Diffusion coefficient of a generalized exclusion process with up to 3 particles a site

Each site of an infinite chain holds 0 to 3 particles. Strings of adjacent sites change at these rates:
10 ⇌ 01: 1 both ways
11 ⇌ 02: 1 both ways
12 ⇌ 03: 1 both ways
20 ⇌ 11: 1 both ways
21 ⇌ 12: 1 both ways
22 ⇌ 13: 1 both ways
30 ⇌ 21: 1 both ways
31 ⇌ 22: 1 both ways
32 ⇌ 23: 1 both ways
In equilibrium the sites are independent, and 0, 1, 2, 3 have probabilities 8/15, 4/15, 2/15, 1/15. Particles are conserved, so there is no gap: if nothing else is conserved, hydrodynamics predicts that a wave of small wave number k relaxes at the rate Dk². Bound the Green–Kubo coefficient D.

Bounds are rounded outwards (lower ones down, upper ones up). Percentages come from the printed bounds, and the one after “at least” is rounded down.

The density is 11/15, and the particle number's variance per site is χ = 194/225. By the Varadhan–Spohn formula, Dχ is the infimum of ΣPc(d + δG)². The sum is over the forward moves, of probability P, rate c and particle displacement d, and δG is the change in any weighted count G of local patterns. G = 0 gives Dχ ≤ (32/225) + (16/225) + (8/225) + (16/225) + (8/225) + (4/225) + (8/225) + (4/225) + (2/225) = 98/225, so D ≤ 49/97.

Upper bounds. Let N count a pattern, with * for any site. Scaling one count optimally removes b²/A, where b = ΣPc·d·δG and A = ΣPc·δG². For G = N(13) − N(31), the flux Pc, in units of 1/50625, splits by (d, δG) as (1, −2): 40, (1, −1): 1776, (1, 0): 17450, (1, 1): 2752, (1, 2): 32. The distinct gains from a pattern of up to 2 sites that contains no 0, alone or less its mirror image:
G | b | A | D ≤
N(13) | 32/3375 | 0.05863 | 0.5034
N(23) | 16/3375 | 0.02592 | 0.5042
N(13) − N(31) | 64/3375 | 0.09513 | 0.5008
N(23) − N(32) | 32/3375 | 0.06289 | 0.5035
Together, N(13) − N(31) and N(23) − N(32) have A = [[4816,−1552], [−1552,3184]]/50625 and b = (64/3375, 32/3375). The weights −A⁻¹b = (−5/17, −5/17) remove b·A⁻¹b, and give D ≤ 0.4955.

Lower bounds. Take other reversible rates a, of either sign, on the same moves, such that forward minus backward rates in a window equal h(window less its last site) − h(window less its first). Then ΣPa·δG = 0 for every G, and Cauchy–Schwarz gives Dχ ≥ (ΣPad)²/Σ(Pa²/c).
With each rule padded to 2 sites, take a = 3 for 10→01, 3 for 11→02, 4 for 12→03, 3 for 20→11, 4 for 21→12, 1 for 22→13, 4 for 30→21, 1 for 31→22, 1 for 32→23. Then h = 3[1] + 3[2] + 4[3], where brackets test a pattern. So Dχ ≥ (298/225)²/(194/45), and D ≥ 0.4719.

Optimizing over all patterns, or all such rates, within a window:
sites | independent choices of a | D ≥ | D ≤ | seconds
2 | 3 | 0.4723 | 0.4955 | <0.01
3 | 3 | 0.4723 | 0.4950 | 0.05
4 | 24 | 0.4935 | 0.4949 | 1
5 | 78 | 0.4938 | – | 2

So 0.4938 ≤ D ≤ 0.4949, a width of 0.22% of the upper bound. The uncorrelated estimate G = 0 is too high by at least 2.0%. With the same rates at other densities (a on 4 sites, G on 3):
density | bound from G = 0 | D ≥ | D ≤
363/6175 | 0.8939 | 0.8937 | 0.8938
51/259 | 0.7266 | 0.7247 | 0.7250
129/65 | 0.4695 | 0.4543 | 0.4564
2547/935 | 0.6657 | 0.6624 | 0.6629